A particle in a polyiamond of 43 triangles

·· ▲A ·· ▲B ·· ▲C ▼D ▲E ·· ··
·· ▼F ▲G ▼H ▲I ▼J ▲K ▼L ▲M ··
▼N ▲O ▼P ▲Q ▼R ▲S ▼T ▲U ▼V ··
▲W ▼X ▲Y ▼Z ▲a ▼b ▲c ▼d ▲e ▼f
▼g ▲h ▼i ▲j ▼k ▲l ▼m ▲n ▼o ··
·· ▼p ·· ▼q ·· ·· ·· ·· ·· ··

These equilateral triangles of side 1 are joined along their common edges. Bound the lowest eigenvalue λ₁ of the continuum −∇² with hard walls. How much must be known about the higher levels?

Bounds are rounded outwards (lower ones down, upper ones up), and the tabulated levels μ are rounded down and Ritz values up. Gaps come from the printed bounds.

The area is 43√3/4, so Faber–Krahn gives λ₁ ≥ 0.9757. Along the three lattice directions, chord lengths ℓ are at most (6, 5, 5) in Q, R and Z; (5, 5, 5) in S, a, b and k; (6, 5, 4) in I, Y and i. Each chord costs at least π²/ℓ², |∇ψ|² is 2/3 of the three squared derivatives' sum, and no triangle, listed or not, has a smaller Σ1/ℓ² than the first, so λ₁ ≥ (2π²/3)(1/36 + 1/25 + 1/25) ≥ 0.7091.

Crouzeix–Raviart functions are linear on each triangle and match only at edge midpoints. Their lowest level μ obeys μu = 16u − 4s, where s sums u over the other edges of an edge's two triangles. By Collatz–Wielandt, the largest s/u for any positive u on the 53 inner edges bounds μ from below:

edge | u | s | s/u ≤
AF | 9 | 32 | 3.556
BH | 30 | 49 + 61 = 110 | 3.667
CD | 12 | 36 + 9 = 45 | 3.750
CJ | 36 | 12 + 64 + 57 = 133 | 3.695
DE | 9 | 12 + 21 = 33 | 3.667
EL | 21 | 9 + 45 + 22 = 76 | 3.620
FG | 32 | 9 + 49 + 60 = 118 | 3.688
GH | 49 | 30 + 32 + 60 + 61 = 183 | 3.735
GP | 60 | 32 + 49 + 59 + 83 = 223 | 3.717
HI | 61 | 30 + 49 + 64 + 85 = 228 | 3.738
IJ | 64 | 36 + 61 + 85 + 57 = 239 | 3.735
IR | 85 | 61 + 64 + 96 + 97 = 318 | 3.742
JK | 57 | 36 + 64 + 45 + 68 = 213 | 3.737
KL | 45 | 21 + 57 + 68 + 22 = 168 | 3.734
KT | 68 | 57 + 45 + 87 + 66 = 255 | 3.750
LM | 22 | 21 + 45 + 16 = 82 | 3.728
MV | 16 | 22 + 37 = 59 | 3.688
NO | 29 | 59 + 49 = 108 | 3.725
OP | 59 | 60 + 29 + 49 + 83 = 221 | 3.746
OX | 49 | 29 + 59 + 33 + 60 = 181 | 3.694
PQ | 83 | 60 + 59 + 96 + 94 = 309 | 3.723
QR | 96 | 85 + 83 + 94 + 97 = 359 | 3.740
QZ | 94 | 83 + 96 + 82 + 91 = 352 | 3.745
RS | 97 | 85 + 96 + 87 + 95 = 363 | 3.743
ST | 87 | 68 + 97 + 95 + 66 = 326 | 3.748
Sb | 95 | 97 + 87 + 91 + 81 = 356 | 3.748
TU | 66 | 68 + 87 + 37 + 55 = 247 | 3.743
UV | 37 | 16 + 66 + 55 = 137 | 3.703
Ud | 55 | 66 + 37 + 62 + 41 = 206 | 3.746
WX | 33 | 49 + 14 + 60 = 123 | 3.728
Wg | 14 | 33 + 18 = 51 | 3.643
XY | 60 | 49 + 33 + 82 + 61 = 225 | 3.750
YZ | 82 | 94 + 60 + 61 + 91 = 306 | 3.732
Yi | 61 | 60 + 82 + 38 + 48 = 228 | 3.738
Za | 91 | 94 + 82 + 91 + 74 = 341 | 3.748
ab | 91 | 95 + 91 + 74 + 81 = 341 | 3.748
ak | 74 | 91 + 91 + 52 + 43 = 277 | 3.744
bc | 81 | 95 + 91 + 62 + 55 = 303 | 3.741
cd | 62 | 55 + 81 + 55 + 41 = 232 | 3.742
cm | 55 | 81 + 62 + 34 + 28 = 205 | 3.728
de | 41 | 55 + 62 + 16 + 19 = 152 | 3.708
ef | 16 | 41 + 19 = 60 | 3.750
eo | 19 | 41 + 16 + 13 = 70 | 3.685
gh | 18 | 14 + 38 + 15 = 67 | 3.723
hi | 38 | 61 + 18 + 15 + 48 = 142 | 3.737
hp | 15 | 18 + 38 = 56 | 3.734
ij | 48 | 61 + 38 + 52 + 27 = 178 | 3.709
jk | 52 | 74 + 48 + 27 + 43 = 192 | 3.693
jq | 27 | 48 + 52 = 100 | 3.704
kl | 43 | 74 + 52 + 34 = 160 | 3.721
lm | 34 | 55 + 43 + 28 = 126 | 3.706
mn | 28 | 55 + 34 + 13 = 102 | 3.643
no | 13 | 19 + 28 = 47 | 3.616

So μ ≥ 16 − 4×15/4 = 1, from CD, KT, XY and ef. Liu's bound 1/λ₁ ≤ 1/μ + (0.1893h)² allows for what such functions miss on triangles of side h. With h = 1 it gives λ₁ ≥ 0.9654. From above, take a continuous piecewise linear ψ with these values on the lattice with h = 1/2, where dots lie on the wall:

         ·       ·       ·   ·   ·
       ·   ·   ·   ·   ·   2   2   ·
     ·   0   ·   3   ·   5   6   4   ·
       ·   3   6   8  10  11   9   5   ·
 ·   ·   ·   8  13  15  16  14   9   4   ·
   ·   3   8  14  18  19  18  13   6   ·
     ·   7  13  18  20  19  16  10   ·   ·   ·
   ·   5  10  15  18  18  16  12   6   2   ·
 ·   3   7  10  13  14  14  11   7   3   ·
   ·   3   5   7   8   8   7   5   3   ·
     ·   1   ·   3   ·   ·   ·   ·   ·
       ·   ·   ·   ·
         ·       ·

With Σψ² = 7319 and Σψψ′ = 20187 over neighbouring pairs, λ₁ ≤ 32(21957 − 20187)/(21957 + 20187) ≤ 1.344. On finer meshes, the same two methods give:

h | edges | μ | lower | upper | gap/upper | time
1/2 | 235 | 1.1668 | 1.154 | 1.334 | 13% | 20 ms
1/4 | 986 | 1.210 | 1.206 | 1.276 | 5.5% | 30 ms
1/8 | 4036 | 1.2279 | 1.227 | 1.255 | 2.2% | 90 ms
1/16 | 16328 | 1.235 | 1.234 | 1.247 | 1.0% | 0.9 s (also bounding λ₂ to λ₅)

The finest mesh also proves λ₂ ≥ ρ = 2.71. For a normalized trial state u of energy Λ < ρ and a field σ with div σ = −Λu, let η² = ∫|σ − ∇u|². Lehmann–Goerisch gives 1/λ₁ ≤ 1/Λ + ρη²/(Λ²(ρ − Λ)).

degree | triangles | η² | lower | upper Λ | gap/upper | time
2 | 172 | 0.0212 | 1.217 | 1.256 | 3.1% | 10 ms
4 | 172 | 0.0055 | 1.233 | 1.244 | 0.88% | 20 ms
2 | 328, graded | 0.00274 | 1.2378 | 1.2429 | 0.41% | 20 ms
4 | 484, graded | 2.6×10⁻⁵ | 1.240490 | 1.240538 | 0.0039% | 60 ms

Keep degree 4 without grading, whose lowest Ritz values are 1.2440, 2.733, 3.354 and 4.555. With n states, ρ must bound level n + 1 and exceed the n-th of these.

n | source of ρ | ρ | λ₁ ≥ | gap/1.2440
1 | two equal discs (Krahn–Szegő) | 1.95 | 1.228 | 1.3%
1 | h = 1/2 | 2.52 | 1.233 | 0.88%
1 | h = 1/4 | 2.65 | 1.233 | 0.88%
1 | h = 1/16 | 2.71 | 1.233 | 0.88%
2 | h = 1/16 | 3.32 | 1.2351 | 0.72%
4 | h = 1/16 | 5.55 | 1.2368 | 0.58%